Raising a lower bound a few operators at a time: 6 electrons in 5 orbitals of the molecule O=C=C1C=N1, with one electron added

The molecule C₃HNO (SMILES O=C=C1C=N1, with its heavy atoms numbered from the left). Bond lengths in Å: C2–C3 1.28; C4–N 1.25. We keep 6 electrons in 5 atom-centred combinations of RHF/6-31G orbitals, and freeze the other 28. They are 1 = p(O), 2 = p(C2), 3 = p(C3), 4 = p(C4), 5 = p(N).

Let a_p and b_p remove an up and a down electron from orbital p, and E_pq = a_p†a_q + b_p†b_q. Then H = Σ h_pq E_pq + ½ Σ (pq|rs) (E_pq E_rs − δ_qr E_ps) is defined by these rounded integrals, with h_pq = h_qp and (pq|rs) = (qp|rs) = (rs|pq). Any others are set to zero. That can drop small repulsion integrals, apart from their mean field, which we add to h. With that and the rounding, this H is only a model of the active space. Energies are in millihartree.
h11 = −2073, h22 = −1934, h33 = −1890, h44 = −1606, h55 = −1720, h12 = −168, h13 = 11, h14 = −3, h15 = 1, h23 = −133, h24 = 8, h25 = 3, h34 = −107, h35 = −73, h45 = −159
(11|11) = 819, (11|22) = 376, (11|33) = 212, (11|44) = 138, (11|55) = 139, (22|22) = 664, (22|33) = 346, (22|44) = 196, (22|55) = 196, (33|33) = 650, (33|44) = 309, (33|55) = 299, (44|44) = 638, (44|55) = 353, (55|55) = 739
(12|12) = 5, (23|23) = 6, (34|34) = 3, (35|35) = 2, (45|45) = 5
(11|12) = −7, (11|13) = 11, (11|14) = −2, (11|15) = −4, (11|23) = −11, (11|24) = 2, (11|25) = 3, (11|35) = −2, (22|12) = −2, (22|23) = −10, (22|24) = 3, (22|25) = 3, (22|34) = −3, (22|35) = −2, (33|12) = −6, (33|13) = 10, (33|23) = −8, (33|34) = −5, (33|45) = 2, (44|12) = −3, (44|13) = 3, (44|23) = −4, (44|24) = 3, (44|35) = 4, (44|45) = −8, (55|12) = −3, (55|13) = 3, (55|15) = −3, (55|23) = −4, (55|25) = 5, (55|34) = 3, (55|45) = −12

Here we add one electron, and keep the same orbitals and geometry.

E₀ is the lowest energy of this finite-basis H for 7 electrons with total spin 1/2. ⟨H⟩ is linear in the moments γ_pq = ⟨E_pq⟩ and Γ(pq|rs) = ⟨E_pq E_rs⟩ − δ_qr γ_ps, the spin-free one- and two-electron reduced density matrices (RDMs). As H is real, we can take the state to be real, with γ_pq = γ_qp and Γ(pq|rs) = Γ(rs|pq) = Γ(qp|sr). Minimizing ⟨H⟩ over all values of the moments that meet a chosen set of necessary conditions is a semidefinite program, and gives a lower bound (the variational 2-RDM method, or bootstrap).

Our operators are the excitations E_pq, the triplet excitations M_pq = √6 b_p†a_q, the singlet pairs S_pq = b_q a_p + b_p a_q, the triplet pairs T_pq = √6 a_q a_p, the hole pairs S† and T†, and c_p = √2 a_p and c†. The square roots only clear fractions. Averaging a state over all directions of its spin leaves γ and Γ unchanged, so we always do so, for trial states too. Then γ and Γ determine the averages of our operators' products. Normal ordering gives
⟨S_pq†S_rs⟩ = Γ(pr|qs) + Γ(ps|qr)
⟨T_pq†T_rs⟩ = Γ(pr|qs) − Γ(ps|qr)
For holes, add 2δ_pq w_rs + 2δ_rs w_pq − δ_ps w_rq − δ_rq w_ps to each Γ(pq|rs), where w = δ − γ.

The N-representability conditions that we impose are:
- Sum rules, two for the number of electrons and one for the total spin: Σ γ_pp = 7, Σ_r Γ(pq|rr) = 6γ_pq and Σ Γ(pq|qp) = −12.
- Box bounds: 0 ≤ γ_pp ≤ 2, 0 ≤ Γ(pp|qq) ≤ 4, and any other γ is within ±1 and Γ within ±2.
- ⟨A†A⟩ ≥ 0 for each single operator A above.
- The square O†O has ⟨O†O⟩ ≥ 0 for every real combination O of the operators in a chosen basis, so that their moment matrix ⟨A†B⟩ is positive semidefinite. It has a block for each type of operator, and the constant 1 counts as type E. Complete blocks give the P (S, T), Q (S†, T†) and G (E, M) conditions.

This H is small enough to diagonalize, so we do that first. To make a trial state, we take the main kets of the exact lowest state, and optimize and round their amplitudes. This trial state, which we don't normalize, gives an upper bound. In its kets, pq creates the singlet pair a_p†b_q† + a_q†b_p†, pp creates a_p†b_p†, and a lone p creates a_p†.
ψ = 50|11 23 44 5⟩ − 50|11 23 55 4⟩ + 35|11 22 44 5⟩ − 34|11 22 55 4⟩ − 33|11 33 55 4⟩ − 32|11 24 33 5⟩ + 32|11 33 44 5⟩ + 25|11 22 34 5⟩ + 22|13 22 55 4⟩ − 21|13 22 44 5⟩ + 16|11 33 55 2⟩ + 15|12 33 44 5⟩ − 15|12 33 55 4⟩ + 13|14 22 33 5⟩ − 12|11 22 55 3⟩ + 7|11 22 33 5⟩ − 7|22 33 55 1⟩ − 6|11 33 45 2⟩ + 4|11 22 45 3⟩ + 4|22 33 44 5⟩ − 4|22 33 55 4⟩ + 2|11 44 55 2⟩ + 2|22 33 45 1⟩ + |11 35 44 2⟩ + |11 44 55 3⟩
Its energy is U ≈ −7474.898, and its correlation energy, counted from the determinant of its most occupied natural orbitals, is 32. The orbitals hold 1.85, 1.18, 1.15, 1.39 and 1.44 electrons, each rounded separately. By the gap we mean U minus the lower bound, and by a gain or loss a rise or fall of the lower bound. We also solve with complete blocks beforehand, and use that bound and E₀ to judge our progress and decide when to stop.

We start with these operators in the basis:
Complete blocks: E, M
The bound is then −7506.9.

At each step we look for single operators or small groups that would rule out the current minimizer, and shortlist them, mainly by cheap estimates that use ψ. We try each candidate by solving again, and keep the one that raises the bound most per operator. Those that we show or work through are picked afterwards: the winner, and a sample that favours large gains and violations. Choices are made before rounding, and ties or very near ties are broken arbitrarily. Gains, losses and computed bounds follow from the rounded gaps, so a very small gain or loss shows as zero. Moments, matrix entries, weights and other diagnostics are each rounded from unrounded values, so they can disagree in the last digits, or show as zero when small. Numbers are computed in floating point unless they are called proved. Proved bounds are rounded outwards, and the windows between them come from the printed numbers, as do percentages. By the minimizer we mean the optimal moments, taken near their analytic centre if they aren't unique.

The dual solution is a certificate: it writes ⟨H⟩ as the bound plus nonnegative terms, such as weighted squares. A term's slack is its value in ψ, so the slacks add up to the gap and show where the bound, or ψ, falls short. In a tight certificate, an operator's square can therefore have a large weight only if the operator nearly annihilates ψ. A certificate's split into squares isn't unique, so squares that we quote in different places can come from different splits. If a square averages to −v at the minimizer, forcing it up to zero should raise the bound by about kv²/2, where k is its stiffness. A new operator often gains more than that, since it allows other squares too. One extra solve gives the stiffness of every square: 1/k = gᵀ(∇²Φ)⁻¹g, where g is the gradient of that average with respect to the independent moments, and Φ = −μ Σ log det is the interior-point solver's barrier, summed over the blocks and scalar inequalities, at the central path's point with μ = gap/200.

Step 1. The gap is 32.0. We try 22 candidates, and show 10.
Terms with most slack, taking at most one from each block: the square of E44 + 0.76 E55 − 0.28 E22 − 1.74 + … with weight 198 has 17; the square of M45 − 0.87 M54 + 0.72 M55 − 0.62 M44 + … with weight 16 has 3.8.
(a) The minimizer has Γ(55|55) = 0.64 (0.88 in ψ) and γ45 = 0.57 (0.44 in ψ; coefficient −318 in ⟨H⟩). For A = S55† and B = S45†,
⟨A†A⟩ = 4 − 4γ55 + 2Γ(55|55) = 0
⟨A†B⟩ = −2γ45 + 2Γ(45|55) = −0.17, ⟨B†B⟩ = 2 − γ44 − γ55 + Γ(44|55) + Γ(45|54) = 0.41
So O = A + 0.4B has ⟨O†O⟩ = −0.070, against 0.0063 in ψ.
Adding S45† and S55† would give the enlarged matrix the lowest eigenvalue −0.062, whose eigenvector's square has stiffness 2000, which suggests a gain of 3.8. They gain 4.3.
(b) The minimizer has Γ(35|35) = −0.17 (0.00 in ψ; coefficient 2 in ⟨H⟩), γ33 = 1.27 (1.15 in ψ), Γ(55|55) = 0.64 (0.88 in ψ), γ44 = 1.30, γ55 = 1.32, Γ(33|33) = 0.62, Γ(34|34) = −0.13, Γ(44|44) = 0.62 and Γ(45|45) = −0.03. For O = S33† + S55† + 0.7 S44†,
⟨O†O⟩ = [4 − 4γ33 + 2Γ(33|33)] + [4 − 4γ55 + 2Γ(55|55)] + 0.49[4 − 4γ44 + 2Γ(44|44)] + 4Γ(35|35) + 2.8Γ(34|34) + 2.8Γ(45|45) = 0.16 + 0.00 + 0.02 − 0.68 − 0.36 − 0.08 = −0.94, against 0.58 in ψ.
Adding S33†, S44† and S55† would give eigenvalue −0.37 and stiffness 34, so we expect 2.3. They gain 1.6.
(c) The minimizer has Γ(45|54) = −0.50 (−0.94 in ψ; coefficient 5 in ⟨H⟩) and Γ(44|55) = 1.53 (1.80 in ψ). For A = T45† and B = T34†,
⟨A†A⟩ = 6 − 3γ44 − 3γ55 + Γ(44|55) − Γ(45|54) = 0.171
⟨A†B⟩ = 3γ35 + Γ(34|45) − Γ(35|44) = 0.365, ⟨B†B⟩ = 6 − 3γ33 − 3γ44 + Γ(33|44) − Γ(34|43) = 0.59
So O = A − 0.6B has ⟨O†O⟩ = −0.055, against 0.0045 in ψ.
Adding T34† and T45† would give eigenvalue −0.042 and stiffness 1300, so we expect 1.1. They gain 1.5.
Gains from other candidates: S44, S45 and S55 → 10.8; S13† and S33† → 1.5; S22† and S55† → 0.9; S23†, S33† and S55† → 4.7; S24† and S55† → 0.8; S33† and S55† → 1.4; S44† and S45† → 1.2.
We keep S44, S45 and S55. To see why S45 and S55 go together, note that S45|11 23 44 5⟩ = −0.5 S55|11 23 55 4⟩. These kets have amplitudes 50 and −50 in ψ, so they cancel in S45 − 0.5 S55. Its square averages to 0.42 in ψ, against 0.86 for S45 alone. The new certificate has S55 in the square of S45 − 0.63 S55 − 0.62 S44, with weight 38.

Step 2. The gap is 21.24. We try 22 candidates, and show 11.
Terms with most slack: the square of E44 + 0.57 E55 + 0.28 E54 − 1.82 + … with weight 224 has 9; the square of S45 − 0.63 S55 − 0.62 S44 with weight 38 has 2.0.
(a) The minimizer has Γ(45|54) = −0.53 (−0.94 in ψ; coefficient 5 in ⟨H⟩) and Γ(44|55) = 1.60 (1.80 in ψ). For A = T45† and B = T34†,
⟨A†A⟩ = 6 − 3γ44 − 3γ55 + Γ(44|55) − Γ(45|54) = 0.17
⟨A†B⟩ = 3γ35 + Γ(34|45) − Γ(35|44) = 0.43, ⟨B†B⟩ = 6 − 3γ33 − 3γ44 + Γ(33|44) − Γ(34|43) = 0.55
So O = A − 0.7B has ⟨O†O⟩ = −0.16, against 0.004 in ψ.
Adding T34† and T45† would give eigenvalue −0.11 and stiffness 560, so we expect 3.4. They gain 3.20.
(b) The minimizer has Γ(45|54) = −0.53 (−0.94 in ψ; coefficient 5 in ⟨H⟩) and Γ(44|55) = 1.60 (1.80 in ψ). For A = T45†, B = T34† and C = T24†,
⟨A†A⟩ = 6 − 3γ44 − 3γ55 + Γ(44|55) − Γ(45|54) = 0.17
⟨A†B⟩ = 3γ35 + Γ(34|45) − Γ(35|44) = 0.43, ⟨B†B⟩ = 6 − 3γ33 − 3γ44 + Γ(33|44) − Γ(34|43) = 0.55
⟨A†C⟩ = 3γ25 + Γ(24|45) − Γ(25|44) = −0.43, ⟨B†C⟩ = −3γ23 + Γ(23|44) − Γ(24|43) = −0.55, ⟨C†C⟩ = 6 − 3γ22 − 3γ44 + Γ(22|44) − Γ(24|42) = 0.61
So O = A − 0.4B + 0.3C has ⟨O†O⟩ = −0.16, against 0.005 in ψ.
Adding T24†, T34† and T45† would give eigenvalue −0.12 and stiffness 510, so we expect 3.7. They gain 3.86.
(c) The minimizer has Γ(44|44) = 0.646 (0.82 in ψ), γ45 = 0.528 (0.44 in ψ; coefficient −318 in ⟨H⟩), γ44 = 1.323, γ55 = 1.33, Γ(44|45) = 0.425, Γ(44|55) = 1.60 and Γ(45|54) = −0.53. For O = S44† + 0.4 S45†,
⟨O†O⟩ = [4 − 4γ44 + 2Γ(44|44)] + 0.16[2 − γ44 − γ55 + Γ(44|55) + Γ(45|54)] + 0.8[2Γ(44|45) − 2γ45] = 0.000 + 0.067 − 0.165 = −0.098, against 0.057 in ψ.
Adding S44† and S45† would give eigenvalue −0.085 and stiffness 1200, so we expect 4.3. They gain 2.83.
Gains from other candidates: S12 → 0.04; S22 → 0.08; S23 → 0.07; S25 → 0.18; S33 → 0.23; S23†, S33† and S55† → 2.33; S34† and S44† → 1.04; S45† and S55† → 3.12.
We keep T34† and T45†.

Step 3. The gap is 18.04. We try 27 candidates, and show 7.
Slack in each block or other part of the certificate, leaving out any that rounds to zero: single operators 1.2, E 11.7, M 3.4, S 1.5, T† 0.2.
The minimizer has γ22 = 1.24 (1.18 in ψ) and Γ(23|32) = −0.10 (0.15 in ψ; coefficient 6 in ⟨H⟩). For A = S22† and B = S23†,
⟨A†A⟩ = 4 − 4γ22 + 2Γ(22|22) = 0.242
⟨A†B⟩ = −2γ23 + 2Γ(22|23) = −0.464, ⟨B†B⟩ = 2 − γ22 − γ33 + Γ(22|33) + Γ(23|32) = 0.77
So O = A + 0.6B has ⟨O†O⟩ = −0.038, against 0.0028 in ψ.
Adding S22† and S23† would give eigenvalue −0.029 and stiffness 3700, so we expect 1.6. They gain 2.24.
Other candidates:
add | lowest eigenvector of the enlarged matrix | eigenvalue −v | eigenvector's square in ψ | k | kv²/2 | gain
S22, S23, S33 | 0.5 S45 + 0.5 S23 − 0.4 S33 − 0.4 S55 + … | −0.35 | 0.10 | 17 | 1.0 | 0.73
S33 | 0.7 S45 − 0.5 S55 − 0.4 S44 − 0.2 S33 | −0.076 | 0.093 | 92 | 0.27 | 0.52
S34 | 0.7 S45 − 0.5 S44 − 0.5 S55 + 0.2 S34 | −0.030 | 0.042 | 920 | 0.41 | 0.83
S45†, S55† | 0.9 S55† + 0.4 S45† | −0.076 | 0.0059 | 650 | 1.9 | 2.65
T23† | 0.9 T23† − 0.4 T45† + 0.08 T34† | −0.030 | 0.020 | 220 | 0.10 | 0.68
T24† | 0.9 T45† + 0.5 T24† − 0.09 T34† | −0.031 | 0.016 | 740 | 0.36 | 0.66
We keep S45† and S55†. The new certificate has S45† in the square of S55† + 0.13 S45†, with weight 118, and its cross terms with S45† supply −62 of the coefficient −318 of γ45 in ⟨H⟩.

Step 4. The gap is 15.39. We try 38 candidates, and show 8.
(a) The minimizer has Γ(44|44) = 0.71 (0.82 in ψ). For A = S44† and B = S45†,
⟨A†A⟩ = 4 − 4γ44 + 2Γ(44|44) = 0
⟨A†B⟩ = −2γ45 + 2Γ(44|45) = −0.14, ⟨B†B⟩ = 2 − γ44 − γ55 + Γ(44|55) + Γ(45|54) = 0.22
So O = A + 0.5B has ⟨O†O⟩ = −0.085, against 0.049 in ψ.
Adding S44† would give eigenvalue −0.069 and stiffness 940, so we expect 2.2. It gains 2.14.
(b) The minimizer has Γ(35|35) = −0.12 (0.00 in ψ; coefficient 2 in ⟨H⟩) and Γ(55|55) = 0.74 (0.88 in ψ). For A = S33†, B = S55† and C = S23†,
⟨A†A⟩ = 4 − 4γ33 + 2Γ(33|33) = 0.27
⟨A†B⟩ = 2Γ(35|35) = −0.23, ⟨B†B⟩ = 4 − 4γ55 + 2Γ(55|55) = 0.00
⟨A†C⟩ = −2γ23 + 2Γ(23|33) = −0.51, ⟨B†C⟩ = 2Γ(25|35) = 0.01, ⟨C†C⟩ = 2 − γ22 − γ33 + Γ(22|33) + Γ(23|32) = 0.84
So O = A + B + 0.5C has ⟨O†O⟩ = −0.48, against 0.036 in ψ.
Adding S23† and S33† would give eigenvalue −0.23 and stiffness 31, so we expect 0.82. They gain 2.31, and separately they gain 0.00 and 0.53.
Gains from other candidates: S33 and S34 → 0.96; S22† → 0.15; S33† → 0.53; T13† → 0.28; T23† → 0.87; T35† → 0.15.
We keep S44†, which puts a singlet pair into p(C4). Note that S45†|11 24 33 5⟩ = 0.5 S44†|11 33 55 2⟩ and S45†|11 33 45 2⟩ = −S44†|11 33 55 2⟩. In ψ, |11 24 33 5⟩, |11 33 45 2⟩ and |11 33 55 2⟩ have amplitudes −32, −6 and 16, so they cancel in S45† + 0.62 S44†. Its square averages to 0.0062 in ψ, against 0.039 for S45† alone. The new certificate has S44† in the square of S44† + 0.73 S45† + 0.1 S55†, with weight 42, and its cross terms with S44† supply −121 of the coefficient −318 of γ45 in ⟨H⟩.

Step 5. The gap is 13.25. We try 38 candidates.
The off-diagonal moments that lower the minimizer's energy most, relative to ψ, are γ34 = 0.355 (0.328 in ψ; coefficient −214 in ⟨H⟩), γ45 = 0.455 (0.441 in ψ; coefficient −318 in ⟨H⟩) and Γ(23|32) = 0.02 (0.15 in ψ; coefficient 6 in ⟨H⟩).
As a check, we then solve for each operator not yet in block S, with these gains: S11 → 0.00; S12 → 0.05; S13 → 0.03; S14 → 0.00; S15 → 0.08; S22 → 0.13; S23 → 0.02; S24 → 0.02; S25 → 0.14; S33 → 0.30; S34 → 0.73; S35 → 0.10.
And for each not yet in block S†: S11† → 0.01; S12† → 0.02; S13† → 0.20; S14† → 0.66; S15† → 0.27; S22† → 0.04; S23† → 0.25; S24† → 0.93; S25† → 0.64; S33† → 0.20; S34† → 1.98; S35† → 0.87.
And for each not yet in block T†: T12† → 0.02; T13† → 0.34; T14† → 0.18; T15† → 0.02; T23† → 1.05; T24† → 0.21; T25† → 0.07; T35† → 0.21.
The best of these is also the best of our candidates. We keep S34†, which puts a singlet pair into p(C3) and p(C4). Note that S44†|11 33 55 2⟩ = 2 S34†|11 23 55 4⟩. These kets have amplitudes 16 and −50 in ψ, so they cancel in S44† + 0.64 S34†. Its square averages to 0.015 in ψ, against 0.10 for S44† alone. The new certificate has S34† in the square of S44† + 0.6 S45† − 0.34 S55† + 0.25 S34†, with weight 58, and its cross terms with S34† supply −58 of the coefficient −214 of γ34 in ⟨H⟩.

Step 6. The gap is 11.27. We try 37 candidates, and show 10.
Slack by part: single operators 0.9, E 6.4, M 3.2, S 0.3, S† 0.4, T† 0.1.
Terms with most slack: the square of E44 + 0.62 E55 − 0.41 E43 − 1.46 + … with weight 130 has 3.7; the square of M44 + 0.97 M54 − 0.6 M43 + 0.56 M34 + … with weight 15 has 1.7.
(a) The minimizer has Γ(34|34) = −0.06 (0.03 in ψ; coefficient 3 in ⟨H⟩) and Γ(44|44) = 0.73 (0.82 in ψ). For A = S44†, B = S33† and C = S34†,
⟨A†A⟩ = 4 − 4γ44 + 2Γ(44|44) = 0.11
⟨A†B⟩ = 2Γ(34|34) = −0.12, ⟨B†B⟩ = 4 − 4γ33 + 2Γ(33|33) = 0.31
⟨A†C⟩ = −2γ34 + 2Γ(34|44) = −0.14, ⟨B†C⟩ = −2γ34 + 2Γ(33|34) = −0.24, ⟨C†C⟩ = 2 − γ33 − γ44 + Γ(33|44) + Γ(34|43) = 0.39
So O = A + 0.7B + 0.7C has ⟨O†O⟩ = −0.15, against 0.12 in ψ.
Adding S33† would give eigenvalue −0.094 and stiffness 54, so we expect 0.24. It gains 0.53.
(b) The minimizer has γ33 = 1.19 (1.15 in ψ) and γ22 = 1.214 (1.181 in ψ). For A = T23† and B = T34†,
⟨A†A⟩ = 6 − 3γ22 − 3γ33 + Γ(22|33) − Γ(23|32) = 0
⟨A†B⟩ = 3γ24 + Γ(23|34) − Γ(24|33) = 0.127, ⟨B†B⟩ = 6 − 3γ33 − 3γ44 + Γ(33|44) − Γ(34|43) = 0.58
So O = A − 0.2B has ⟨O†O⟩ = −0.028, against 0.019 in ψ.
Adding T23† would give eigenvalue −0.038 and stiffness 520, so we expect 0.38. It gains 0.97.
Gains from other candidates: S22, S23 and S33 → 0.59; S23, S33 and S34 → 1.21; S13† → 0.10; S22† → 0.29; S22† and S23† → 1.88; S22†, S23† and S33† → 4.13; S23† → 0.11; T25† → 0.13.
We keep S22†, S23† and S33†. The operator S23† + S33† puts an electron into the bonding combination of p(C2) and p(C3), φ2 + φ3 (where φ_p is orbital p), which already holds 1.94 electrons. So its square averages to only 0.090 in ψ, against 1.0 for S23† alone. The new certificate has S23† in the square of S23† + 0.78 S33† + 0.77 S22† − 0.04 S45† + …, with weight 85.

Step 7. The gap is 7.14. We try 34 candidates, and show 9.
Slack by part: single operators 0.6, E 3.5, M 2.2, S 0.2, S† 0.5, T† 0.1.
(a) The minimizer has Γ(55|55) = 0.837 (0.88 in ψ), Γ(15|15) = −0.010 (0.000 in ψ; coefficient 0 in ⟨H⟩), Γ(11|11) = 1.689 (1.699 in ψ), γ11 = 1.844 and γ55 = 1.418. For O = S11† + 0.9 S55†,
⟨O†O⟩ = [4 − 4γ11 + 2Γ(11|11)] + 0.81[4 − 4γ55 + 2Γ(55|55)] + 3.6Γ(15|15) = 0.002 + 0.002 − 0.036 = −0.032, against 0.0062 in ψ.
Adding S11† would give eigenvalue −0.024 and stiffness 92, so we expect 0.03. It gains 0.85.
(b) The minimizer has Γ(45|54) = −0.84 (−0.94 in ψ; coefficient 5 in ⟨H⟩) and Γ(44|55) = 1.73 (1.80 in ψ). For A = T45† and B = T35†,
⟨A†A⟩ = 6 − 3γ44 − 3γ55 + Γ(44|55) − Γ(45|54) = 0.249
⟨A†B⟩ = −3γ34 + Γ(34|55) − Γ(35|54) = −0.467, ⟨B†B⟩ = 6 − 3γ33 − 3γ55 + Γ(33|55) − Γ(35|53) = 0.74
So O = A + 0.6B has ⟨O†O⟩ = −0.045, against 0.0074 in ψ.
Adding T35† would give eigenvalue −0.034 and stiffness 490, so we expect 0.28. It gains 0.49.
Gains from other candidates: S22, S23 and S33 → 0.64; S23 → 0.32; S23, S33 and S34 → 1.08; S34 → 0.55; S15† → 0.16; S25† → 0.56; S35† → 0.31.
We keep S11†, which puts a singlet pair into p(O). Note that S11†|22 33 44 5⟩ = −S23†|11 23 44 5⟩. These kets have amplitudes 4 and 50 in ψ, so they cancel in S11† + 0.08 S23†. Its square averages to 0.000002 in ψ, against 0.0062 for S11† alone. The new certificate has S11† in the square of S11† + 0.14 S23† + 0.08 S22† + …, with weight 145.

Step 8. The gap is 6.29. We try 32 candidates, and show 10.
(a) The minimizer has Γ(45|54) = −0.83 (−0.94 in ψ; coefficient 5 in ⟨H⟩) and Γ(44|55) = 1.72 (1.80 in ψ). For A = T45† and B = T35†,
⟨A†A⟩ = 6 − 3γ44 − 3γ55 + Γ(44|55) − Γ(45|54) = 0.250
⟨A†B⟩ = −3γ34 + Γ(34|55) − Γ(35|54) = −0.471, ⟨B†B⟩ = 6 − 3γ33 − 3γ55 + Γ(33|55) − Γ(35|53) = 0.75
So O = A + 0.6B has ⟨O†O⟩ = −0.045, against 0.0074 in ψ.
Adding T35† would give eigenvalue −0.035 and stiffness 480, so we expect 0.29. It gains 0.49.
(b) The minimizer has Γ(45|54) = −0.83 (−0.94 in ψ; coefficient 5 in ⟨H⟩) and γ25 = −0.172 (−0.152 in ψ; coefficient 6 in ⟨H⟩). For A = T45† and B = T24†,
⟨A†A⟩ = 6 − 3γ44 − 3γ55 + Γ(44|55) − Γ(45|54) = 0.2498
⟨A†B⟩ = 3γ25 + Γ(24|45) − Γ(25|44) = −0.3881, ⟨B†B⟩ = 6 − 3γ22 − 3γ44 + Γ(22|44) − Γ(24|42) = 0.589
So O = A + 0.7B has ⟨O†O⟩ = −0.0049, against 0.032 in ψ.
Adding T24† would give eigenvalue −0.014 and stiffness 2400, so we expect 0.24. It gains 0.49.
(c) The minimizer has Γ(55|55) = 0.83 (0.88 in ψ) and Γ(44|44) = 0.75 (0.82 in ψ). For A = S55†, B = S44†, C = S25† and D = S22†,
⟨A†A⟩ = 4 − 4γ55 + 2Γ(55|55) = 0.004
⟨A†B⟩ = 2Γ(45|45) = 0.009, ⟨B†B⟩ = 4 − 4γ44 + 2Γ(44|44) = 0.088
⟨A†C⟩ = −2γ25 + 2Γ(25|55) = 0.024, ⟨B†C⟩ = 2Γ(24|54) = −0.145, ⟨C†C⟩ = 2 − γ22 − γ55 + Γ(22|55) + Γ(25|52) = 0.32
⟨A†D⟩ = 2Γ(25|25) = −0.024, ⟨B†D⟩ = 2Γ(24|24) = −0.013, ⟨C†D⟩ = −2γ25 + 2Γ(22|25) = 0.13, ⟨D†D⟩ = 4 − 4γ22 + 2Γ(22|22) = 0.36
So O = A − 0.6B − 0.4C + 0.2D has ⟨O†O⟩ = −0.026, against 0.0049 in ψ.
Adding S25† would give eigenvalue −0.023 and stiffness 910, so we expect 0.24. It gains 0.58.
Gains from other candidates: S22, S23 and S33 → 0.67; S23 → 0.35; S23, S33 and S34 → 1.12; S34 → 0.55; S12† → 0.05; S14† → 0.33; S15† → 0.17.
We keep S25†, which puts a singlet pair into p(C2) and p(N). Note that S44†|11 22 55 3⟩ = 2 S25†|11 23 44 5⟩. These kets have amplitudes −12 and 50 in ψ, so they cancel in S44† + 0.48 S25†. Its square averages to 0.041 in ψ, against 0.10 for S44† alone. The new certificate has S25† in the square of S44† − 0.69 S22† − 0.64 S55† + 0.23 S25† + …, with weight 39.

Step 9. The gap is 5.71. We try 30 candidates, and show 8.
Off the diagonal, the energy is lowered most by γ34 = 0.342 (0.328 in ψ; coefficient −214 in ⟨H⟩), γ45 = 0.450 (0.441 in ψ; coefficient −318 in ⟨H⟩), Γ(23|32) = 0.04 (0.15 in ψ; coefficient 6 in ⟨H⟩) and Γ(35|44) = 0.10 (0.14 in ψ; coefficient 8 in ⟨H⟩).
add | eigenvector | −v | in ψ | k | kv²/2 | gain
S34 | 0.8 S45 − 0.5 S44 − 0.4 S55 + 0.1 S34 | −0.015 | 0.015 | 3200 | 0.36 | 0.56
S13† | 0.7 S13† + 0.4 S55† − 0.4 S22† − 0.2 S33† + … | −0.012 | 0.0004 | 330 | 0.02 | 0.26
S14† | 0.6 S14† + 0.5 S55† − 0.4 S22† − 0.4 S23† + … | −0.0092 | 0.00061 | 820 | 0.03 | 0.17
S35† | 0.7 S35† + 0.3 S25† + 0.3 S55† + 0.3 S22† + … | −0.025 | 0.011 | 860 | 0.27 | 0.31
T12† | 0.7 T12† + 0.6 T45† − 0.4 T34† | −0.0035 | 0.00087 | 2000 | 0.01 | 0.03
T24† | 0.9 T45† + 0.4 T24† − 0.2 T34† | −0.019 | 0.0085 | 1900 | 0.34 | 0.68
T25† | 0.8 T45† − 0.6 T25† + … | −0.047 | 0.029 | 450 | 0.50 | 0.74
T35† | 0.8 T45† + 0.6 T35† + 0.1 T34† | −0.043 | 0.0069 | 480 | 0.44 | 0.73
We keep T25†, which puts a triplet pair into p(C2) and p(N). The new certificate has T25† in the square of T45† − 0.48 T34† − 0.18 T25†, with weight 61.

Step 10. The gap is 4.97. We try 30 candidates, and show 9.
(a) The minimizer has Γ(35|53) = −0.89 (−0.80 in ψ; coefficient 2 in ⟨H⟩) and Γ(23|55) = 1.08 (1.14 in ψ; coefficient −8 in ⟨H⟩). For A = S35†, B = S25† and C = S45†,
⟨A†A⟩ = 2 − γ33 − γ55 + Γ(33|55) + Γ(35|53) = 0.1591
⟨A†B⟩ = −γ23 + Γ(23|55) + Γ(25|53) = −0.2155, ⟨B†B⟩ = 2 − γ22 − γ55 + Γ(22|55) + Γ(25|52) = 0.307
⟨A†C⟩ = −γ34 + Γ(34|55) + Γ(35|54) = −0.1062, ⟨B†C⟩ = −γ24 + Γ(24|55) + Γ(25|54) = 0.105, ⟨C†C⟩ = 2 − γ44 − γ55 + Γ(44|55) + Γ(45|54) = 0.111
So O = A + 0.5B + 0.42C has ⟨O†O⟩ = −0.0052, against 0.034 in ψ.
Adding S35† would give eigenvalue −0.015 and stiffness 1100, so we expect 0.12. It gains 0.16.
(b) The minimizer has Γ(45|54) = −0.85 (−0.94 in ψ; coefficient 5 in ⟨H⟩) and Γ(44|55) = 1.73 (1.80 in ψ). For A = T45† and B = T24†,
⟨A†A⟩ = 6 − 3γ44 − 3γ55 + Γ(44|55) − Γ(45|54) = 0.253
⟨A†B⟩ = 3γ25 + Γ(24|45) − Γ(25|44) = −0.401, ⟨B†B⟩ = 6 − 3γ22 − 3γ44 + Γ(22|44) − Γ(24|42) = 0.604
So O = A + 0.7B has ⟨O†O⟩ = −0.012, against 0.032 in ψ.
Adding T24† would give eigenvalue −0.015 and stiffness 1500, so we expect 0.17. It gains 0.31.
(c) The minimizer has Γ(55|55) = 0.845 (0.878 in ψ) and Γ(15|25) = −0.010 (0.000 in ψ; coefficient 0 in ⟨H⟩). For A = S12†, B = S55† and C = S23†,
⟨A†A⟩ = 2 − γ11 − γ22 + Γ(11|22) + Γ(12|21) = 0.080
⟨A†B⟩ = 2Γ(15|25) = −0.021, ⟨B†B⟩ = 4 − 4γ55 + 2Γ(55|55) = 0.004
⟨A†C⟩ = −γ13 + Γ(12|23) + Γ(13|22) = 0.26, ⟨B†C⟩ = 2Γ(25|35) = 0.03, ⟨C†C⟩ = 2 − γ22 − γ33 + Γ(22|33) + Γ(23|32) = 0.87
So O = A + B − 0.3C has ⟨O†O⟩ = −0.054, against less than 0.0001 in ψ.
Adding S12† would give eigenvalue −0.031 and stiffness 98, so we expect 0.05. It gains 0.10.
Gains from other candidates: S13 → 0.08; S15 → 0.05; S22, S23 and S33 → 0.47; S23, S33 and S34 → 0.81; S33 → 0.10; S34 → 0.48.
We keep S34, which takes a singlet pair from p(C3) and p(C4). The new certificate has S34 in the square of S45 − 0.55 S44 − 0.52 S55 + 0.09 S34, with weight 42, and its cross terms with S34 supply 7.8 of the coefficient 8 of Γ(35|44) in ⟨H⟩.

Step 11. The gap is 4.49. We try 29 candidates, and show 7.
Terms with most slack: the square of E44 + 0.72 E55 − 0.47 E22 − 1.87 + … with weight 91 has 1.2; the square of M54 + 0.98 M44 + 0.7 M23 + 0.52 M33 + … with weight 12 has 0.7; the square of S45 − 0.55 S44 − 0.52 S55 + 0.09 S34 with weight 42 has 0.33.
add | eigenvector | −v | in ψ | k | kv²/2 | gain
S13 | 0.8 S45 − 0.4 S44 − 0.4 S55 − 0.05 S13 + … | −0.0035 | 0.0083 | 7200 | 0.04 | 0.08
S13, S23, S33 | 0.6 S45 − 0.5 S33 − 0.4 S44 + 0.3 S23 + … | −0.088 | 0.012 | 97 | 0.38 | 0.37
S22, S23, S33 | 0.6 S45 + 0.5 S23 − 0.4 S33 − 0.3 S44 + … | −0.089 | 0.026 | 82 | 0.32 | 0.33
S23, S33 | 0.6 S45 − 0.4 S44 − 0.4 S33 − 0.3 S55 + … | −0.058 | 0.026 | 130 | 0.22 | 0.33
S33 | 0.8 S45 − 0.4 S44 − 0.4 S55 − 0.09 S33 + … | −0.0065 | 0.011 | 5300 | 0.11 | 0.20
S35† | 0.7 S55† + 0.6 S35† + 0.2 S34† + 0.2 S45† + … | −0.022 | 0.0060 | 1000 | 0.24 | 0.35
T24† | 0.8 T45† + 0.4 T24† − 0.3 T34† + 0.2 T25† | −0.013 | 0.0052 | 1400 | 0.12 | 0.22
We keep S35†, which puts a singlet pair into p(C3) and p(N).

In tables, O combines the new operators, and perhaps some already in the basis, so that its square has a negative average at the minimizer.

Steps 12 to 19, showing only what we keep:
step | gap | add | O | ⟨O†O⟩ | in ψ | gain
12 | 4.14 | T35† | T45† + 0.6 T35† | −0.035 | 0.0074 | 0.57
13 | 3.57 | S33 | S45 − 0.6 S44 − 0.5 S55 + 0.2 S34 − 0.1 S33 | −0.0090 | 0.022 | 0.27
14 | 3.30 | S13† | S13† + S55† − 0.7 S22† | −0.044 | 0.0007 | 0.28
15 | 3.02 | T24† | T45† + 0.6 T24† − 0.5 T34† + 0.35 T25† | −0.016 | 0.0088 | 0.25
16 | 2.774 | S23 | S45 − 0.6 S44 − 0.5 S33 − 0.5 S55 + 0.4 S23 + 0.4 S34 | −0.049 | 0.043 | 0.189
17 | 2.585 | S35 | S45 − 0.54 S44 − 0.5 S55 + 0.1 S34 − 0.1 S35 | −0.0043 | 0.0081 | 0.122
18 | 2.463 | T23† | T23† + 0.9 T45† − 0.6 T34† | −0.020 | 0.0032 | 0.083
19 | 2.380 | T14† | T45† − 0.8 T14† − 0.4 T34† | −0.013 | 0.0088 | 0.080

With 25 operators added, the bound is −7477.198 and the gap is 2.300. We stop here, because little is left to gain in this way.

To judge what completing one block would gain, we can add up kv²/2 over the negative eigenvectors that it would have at the last minimizer:
block | lowest eigenvalue | Σ kv²/2 | gain
S | −0.019 | 0.22 | 0.299
S† | −0.022 | 0.048 | 0.152
T | 0.068 | 0 | 0.000
T† | −0.0037 | 0.015 | 0.052
Completing every block, which gives all of P, Q and G, would leave a gap of 1.767. Adding the T1 and T2 conditions as well, ⟨O†O + OO†⟩ ≥ 0 for every cubic O, would leave 0.573.

The sum-of-squares certificate for the conditions that we chose, rounded to rational numbers and verified in exact arithmetic, proves E₀ ≥ −7477.198. These are some of its main squares:
weight | operator | slack
155 | E12 + 0.67 E22 + 0.54 E33 − 2.76 + … | 0.11
86 | S22† + 0.58 S23† − 0.32 S13† + 0.17 S33† + … | 0.01
86 | E44 + 0.52 E55 − 0.45 E43 − 1.6 + … | 0.49
46 | S45 − 0.54 S44 − 0.5 S55 + 0.12 S34 + … | 0.24
31 | M32 + 0.84 M22 − 0.41 M31 − 0.29 M21 + … | 0.10
16 | M23 + 0.86 M33 − 0.34 M24 + 0.24 M42 + … | 0.16
The operator S22† + S23† puts an electron into the bonding combination of p(C2) and p(C3), φ2 + φ3, which already holds 1.94 electrons. So its square averages to only 0.11 in ψ, against 0.41 for S22† alone.

With the trial state, we have proved −7477.198 ≤ E₀ ≤ −7474.897, a window of 2.301, or 7.2% of ψ's correlation energy. Our earlier diagonalization gave E₀ ≈ −7475.464, so the lower bound is off by 1.734 and the upper by 0.567.